Weighted clusters for the spin-1/2 ring-exchange model on an eight-coordinated hexagonal net, J = (1, 1), K = 1

Spins 1/2 sit on an infinite eight-coordinated hexagonal net. Its 3D cell has three sites (A1 to A3), and A2(1,2,0) is A2 shifted by (1,2,0) cells. Each cell's twelve bonds form two symmetry classes:
class 1, J₁ = 1: A1–A2, A1–A2(1,2,0), A1–A3, A1–A3(2,1,0), A2–A3(0,0,1), A2–A3(1,−1,1) (making separate nets)
class 2, J₂ = 1: A1–A2(−1,0,0), A1–A2(2,2,0), A1–A3(0,1,0), A1–A3(2,0,0), A2–A3(1,1,1), A2–A3(0,−2,1) (making separate nets)
H = Σ J Sᵢ·Sⱼ + K Σ R counts each bond once, with K = 1 and ħ = 1. Each cell has a term R on the rings A1–A2–A1(1,0,0)–A2(2,2,0), A1–A3(2,0,0)–A1(2,0,0)–A3(2,1,0) and A2–A3(1,−1,1)–A2(1,1,0)–A3(1,1,1). It is the cyclic permutation of the four spins plus its inverse. Bound the ground-state energy per site, e.

Bounds are rounded outwards (lower ones down, upper ones up). Unless stated otherwise, gaps and percentages come from the printed numbers.

Let c₁, c₂ be the means of ⟨S·S⟩ over each class and r that of ⟨R⟩ over the rings. Then e = 2c₁ + 2c₂ + r. One bond has S·S = −3/4, 1/4 at total spin 0, 1, with levels −0.75, 0.25. R lies between −2 and 2. Term by term, e ≥ −4 × 0.75 − 2 = −5.0000.

Any state bounds e from above. These repeat a unit along the given cell vectors, perhaps with commuting or disjoint gates on top, so that interval arithmetic can evaluate them on the infinite lattice.
optimized unit | repeated by | e ≤
six unentangled spins | (1,0,0) (0,1,0) (0,0,2) | −1 + 10⁻⁶
one 12-site cluster | (1,2,0) (1,0,0) (0,0,2) | −1.0384
one 12-site cluster joined by three 4-site gates | (1,2,0) (1,0,0) (0,0,2) | −1.0802

For Anderson's cluster bound, spread one cell's total couplings, 6 for c₁, 6 for c₂ and 3 for r, over the matching terms in a cluster, to make an operator W. Averaged over its symmetry copies, ⟨W⟩ = 3e in the ground state, so e ≥ λ/3 for its lowest eigenvalue λ. The weights can be tuned, and other terms added with weights that cancel over equivalent places, since neither changes that average. These are five of 46 clusters tried with tuned weights, each the best trade-off of bound and simplicity in its size range, except V, picked as a weaker contrast:
I, a class-1 bond with four of its 14 neighbours: A1, A2, A1(1,0,0), A2(2,2,0), A2(−1,0,0), A1(−2,−2,0)
II, A1 with four of its eight neighbours and two further sites: A1, A2, A2(1,2,0), A2(−1,0,0), A2(2,2,0), A1(1,0,0), A1(−1,0,0)
III, A1 with its eight neighbours and two further sites: A1, A3, A3(2,1,0), A2, A2(1,2,0), A3(0,1,0), A3(2,0,0), A2(−1,0,0), A2(2,2,0), A1(1,0,0), A1(−1,0,0)
IV, A1 with its eight neighbours and four further sites: A1, A3, A3(2,1,0), A2, A2(1,2,0), A3(0,1,0), A3(2,0,0), A2(−1,0,0), A2(2,2,0), A1(1,0,0), A1(−1,0,0), A1(2,0,0), A1(−2,0,0)
V, a square with eight of its 24 neighbours and one further site: A1, A3, A1(0,−1,0), A3(2,0,0), A2(0,−1,0), A2(1,2,0), A3(1,0,1), A3(0,−1,0), A3(2,1,0), A1(2,0,0), A1(−2,−1,0), A2(0,0,−1), A2(1,1,−1)

The table has certified lower bounds on e, with the number of free weights in brackets. The gap is from a row's best bound to the best trial state's energy, relative to 1.3302, that state's depth below the infinite-temperature energy 0.25.
cluster | sites | bonds by class | equal weights | tuned weights | added pair terms | added four-site terms | gap | seconds
I | 6 | 3+4 | −3.1144 | −2.9177 (5) | none free | none free | 138% | <0.1
II | 7 | 4+4 | −2.6856 | −2.4509 (2) | −2.3728 (3) | none free | 97% | <0.1
III | 11 | 6+6 | −2.7050 | −2.1941 (4) | −2.1402 (7) | none free | 80% | 0.3
IV | 13 | 8+8 | −2.4630 | −1.7382 (7) | −1.7063 (14) | not run | 47% | 1
V | 13 | 10+6 | −3.0438 | −2.8175 (6) | −2.7264 (14) | not run | 124% | 2
On IV, tuned weights close 52% of the gap from −2.4630 and added pair terms 2.3%. The 11 sites of III beat the 13 of V by 0.5862.

Number the sites of IV from 1 to 13. Each row's terms share its weight evenly.
for | terms | equal weight | mean in a ground state of that W | tuned weight
c₁ | 1–2, 1–3 | 1.5 | −0.021 | 3.276
c₁ | 1–4, 1–5 | 1.5 | −0.021 | 3.281
c₁ | 6–13, 7–12 | 1.5 | −0.437 | −0.279
c₁ | 8–11, 9–10 | 1.5 | −0.437 | −0.278
c₂ | 1–6, 1–7 | 1.5 | −0.021 | 3.276
c₂ | 1–8, 1–9 | 1.5 | −0.021 | 3.281
c₂ | 2–13, 3–12 | 1.5 | −0.437 | −0.279
c₂ | 4–10, 5–11 | 1.5 | −0.437 | −0.278
r | 1–7–12–3, 13–2–1–6 | 1.5 | −1.549 | 1.499
r | 1–4–10–9, 11–8–1–5 | 1.5 | −1.549 | 1.501
Equal weights let c₂ be −0.437 on 2–13 but −0.021 on the equivalent 1–6. Tuning gives these two terms the weights −0.14 and 1.6, and both means become −0.212 in a mixture of the tuned W's lowest states. For total Sᶻ = 1/2, 3/2, 5/2, 7/2, 9/2, W's lowest levels are −5.2144, −5.2144, −5.2144, −5.2144, −5.2144, and no other sector goes below the least of them. With these rounded weights, interval Cholesky factorization proves W ≥ −5.2144, so e ≥ −1.7382.

That optimum still tells apart operators that the lattice makes equivalent. Added terms equalize the sets (a) and (b) in turn, each the best of up to four tried, using four of the seven further free weights.
set | added terms | mean just before its turn | weight
(a) | S·S on 1–12, 1–13 | 0.120 | −0.54
(a) | S·S on 4–9, 5–8 | 0.250 | 0.59
(a) | S·S on 10–11 | 0.185 | −0.05
(b) | S·S on 1–10, 1–11 | 0.143 | −0.44
(b) | S·S on 2–6, 3–7 | 0.250 | 0.55
(b) | S·S on 10–12, 11–13 | 0.166 | −0.11
The ten earlier weights are now 3.35, 3.37, −0.38, −0.34, 3.35, 3.37, −0.38, −0.34, 1.49, 1.51. With this rounding, W ≥ −5.1200, so e ≥ −1.7067, a gain of 0.0315. With unrounded weights, the two steps bring 55% and 45% of the gain. The table's −1.7063 comes from a separate certificate, with all 14 free weights tuned to seven decimals.

The best lower bound is the table's entry for IV with added pair terms, whose certificate isn't printed. So −1.7063 ≤ e ≤ −1.0802, which is 0.0802 to 0.7063 below the unentangled state's −1.
uncertified mean | optimum of cluster IV | best trial state | difference × coefficient in e
c₁ | −0.2093 | −0.2631 | −0.1076
c₂ | −0.2091 | −0.2525 | −0.0868
r | −0.8695 | −0.0491 | 0.8204
The last column adds up to 0.6260, which differs from cluster IV's gap of 0.6261 owing to rounding.

Retuning cluster IV, without added terms, at other values of K gives these bounds, beside its uncertified means:
K | e ≥ | c₁ | c₂ | r
0.25 | −1.2673 | −0.30 | −0.30 | −0.22
0.5 | −1.3667 | −0.27 | −0.27 | −0.61
0.75 | −1.5378 | −0.25 | −0.25 | −0.74
1.25 | −1.9805 | −0.18 | −0.18 | −1.02
1.5 | −2.2393 | −0.17 | −0.17 | −1.05
2 | −2.7769 | −0.13 | −0.13 | −1.14
Used as a trial state at another K, the original ground state has energy e + (r)(K − 1), which can't be below that row's bound. Since e ≤ −1.0802, K = 2 gives r ≥ (−2.7769 + 1.0802)/1 ≥ −1.697 and K = 0.25 gives r ≤ (−1.2673 + 1.0802)/(−0.75) ≤ 0.250.